Cutting a C₁₃H₉ cation with one pentagon and two hexagons into fragments: lower bounds in the Hubbard model

The neutral parent is C₁₃H₉, with the SMILES [CH]1C=Cc2ccc3ccccc3c21. Its 13 carbons, numbered in that order, have one π orbital each, and the 15 bonds are 1–2–…–13, 1–13, 4–13 and 7–12. The Hamiltonian is H = −t Σ hᵢⱼ + U Σ nᵢ↑nᵢ↓, where hᵢⱼ = Σσ (c†ᵢσ cⱼσ + h.c.) hops along a bond. Here t = 1 and U = 3, so energies are in units of t.

We bound E₀, the lowest energy of this finite lattice model with 12 π electrons, using interacting pieces of at most six atoms.

Bounds are rounded outwards (lower ones down, upper ones up), unless marked “about”. Gaps and percentages come from the printed numbers.

From above, the best determinant found, which breaks spin symmetry with |n↑ − n↓| up to 0.68, gives −9.367 and a matrix-product state of bond dimension 200 gives E₀ ≤ −10.757, with a hopping energy of −15.3. For a lower bound, put xᵢ = nᵢ − 1 and qᵢ = xᵢ²/2. Since Σxᵢ = −1, the on-site terms equal 3Σqᵢ − 1.5, and any multiple μ(Σxᵢ + 1) can be subtracted. If H is cut into pieces, E₀ is at least the sum of their lowest eigenvalues, each taken over all electron numbers N and spins S (Anderson's bound).

Start with the pentagons and hexagons. Each term is shared equally among those of the three pieces that contain it. Here μ = −1.2, which leaves a constant of −0.3.

piece | how many | N, S | energy ≥
−(h₁₂ + h₁,₁₃ + h₂₃ + h₃₄) − 0.5h₄,₁₃ + 3(q₁ + q₂ + q₃) + 1.5(q₄ + q₁₃) + 1.2(x₁ + x₂ + x₃) + 0.6(x₄ + x₁₃) | 1 | 4, 0 | −3.462
−(h₄₅ + h₅₆ + h₆₇ + h₁₂,₁₃) − 0.5(h₄,₁₃ + h₇,₁₂) + 1.5(q₄ + q₇ + q₁₂ + q₁₃) + 3(q₅ + q₆) + 0.6(x₄ + x₇ + x₁₂ + x₁₃) + 1.2(x₅ + x₆) | 1 | 6, 0 | −4.480
−(h₇₈ + h₈₉ + h₉,₁₀ + h₁₀,₁₁ + h₁₁,₁₂) − 0.5h₇,₁₂ + 1.5(q₇ + q₁₂) + 3(q₈ + q₉ + q₁₀ + q₁₁) + 0.6(x₇ + x₁₂) + 1.2(x₈ + x₉ + x₁₀ + x₁₁) | 1 | 5, 1/2 | −4.480

So E₀ ≥ −0.3 − 3.462 − 4.480 − 4.480 = −12.722. The pieces' ground states disagree: ⟨h₄,₁₃⟩ is −0.24 in {1, 2, 3, 4, 13} but 0.69 in {4, 5, 6, 7, 12, 13} (the trial state has 0.81), and ⟨q₁₃⟩ is 0.153 in {1, 2, 3, 4, 13} but 0.178 in {4, 5, 6, 7, 12, 13} (the trial state has 0.178). Moving a little of a term to the piece where it contributes the higher energy raises the sum.

The next table tunes the shares, then adds a free-electron piece that spans the whole graph (its minimum is −Σ|one-electron levels|), and then lets overlapping pieces trade terms Sᵢ·Sⱼ, xᵢxⱼ and longer hops that cancel in the sum. Each entry has its own tuned μ.

pieces | how many | atoms in each | equal | tuned | free piece | trades | gap/hopping energy | seconds
bonds | 15 | 2 | −21.17 | −21.05 | −15.39 | −15.39 | 30% | 3.1
stars (an atom and its neighbours) | 13 | 3–4 | −14.09 | −13.29 | −13.18 | −12.76 | 13% | 5.5
connected triples | 21 | 3 | −15.40 | −14.79 | −13.79 | −13.34 | 17% | 9.3
pentagons and hexagons | 3 | 5–6 | −12.68 | −12.57 | −12.28 | −12.11 | 8.8% | 8.0
connected sets of four | 34 | 4 | −15.30 | −12.88 | −12.82 | −12.24 | 9.7% | 41
bonds with all their neighbours | 15 | 4–6 | −14.03 | −12.70 | −12.64 | −11.84 | 7.1% | 46

For the bonds with all their neighbours, the three steps remove 41%, 2% and 24% of the equal shares' gap. Without the free piece, the tuned bonds do worse than simply dropping U, which gives about −17.23.

Here is a whole certificate on the pentagons and hexagons, with the shares from the column “free piece” rounded. Here μ = −1, which leaves a constant of −0.5. A piece's slack is its mean in the trial state less its bound.

piece | copies | N, S | energy ≥ | slack
−0.9(h₁₂ + h₂₃) − 0.75h₁,₁₃ − 0.8h₃₄ − 0.5h₄,₁₃ + 3(q₁ + q₂ + q₃) + 1.5q₄ + 1.75q₁₃ + 0.95(x₁ + x₂ + x₃) + 0.35x₄ + 0.4x₁₃ | 1 | 5, 1/2 | −2.477 | 0.362
−0.75h₄₅ − 0.3h₄,₁₃ − 0.9h₅₆ − 0.7h₆₇ − 0.25h₇,₁₂ − 0.4h₁₂,₁₃ + 1.5q₄ + 3(q₅ + q₆) + 1.4q₇ + 1.25(q₁₂ + q₁₃) + 0.6x₄ + 0.95(x₅ + x₆) + 0.45x₇ + 0.5(x₁₂ + x₁₃) | 1 | 5, 1/2 | −2.368 | 0.444
−0.7h₇₈ − 0.35h₇,₁₂ − 0.95(h₈₉ + h₉,₁₀) − 0.9h₁₀,₁₁ − 0.65h₁₁,₁₂ + 1.6q₇ + 3(q₈ + q₉ + q₁₀ + q₁₁) + 1.75q₁₂ + 0.5x₇ + 0.95(x₈ + x₁₁) + x₉ + x₁₀ + 0.45x₁₂ | 1 | 5, 1/2 | −3.132 | 0.259
−0.1(h₁₂ + h₂₃ + h₅₆ + h₁₀,₁₁) − 0.25(h₁,₁₃ + h₄₅) − 0.2(h₃₄ + h₄,₁₃) − 0.3(h₆₇ + h₇₈) − 0.4h₇,₁₂ − 0.05(h₈₉ + h₉,₁₀) − 0.35h₁₁,₁₂ − 0.6h₁₂,₁₃ + 0.05(x₁ + x₂ + x₃ + x₄ + x₅ + x₆ + x₇ + x₈ + x₁₁ + x₁₂) + 0.1x₁₃ | 1 | free | −3.865 | 0.520

So E₀ ≥ −0.5 − 2.477 − 2.368 − 3.132 − 3.865 = −12.342. The slacks add up to 1.585, which is this certificate's gap, and 33% of that lies in the free piece. The best entry in the table of all the cuts gives −11.84 ≤ E₀ ≤ −10.757.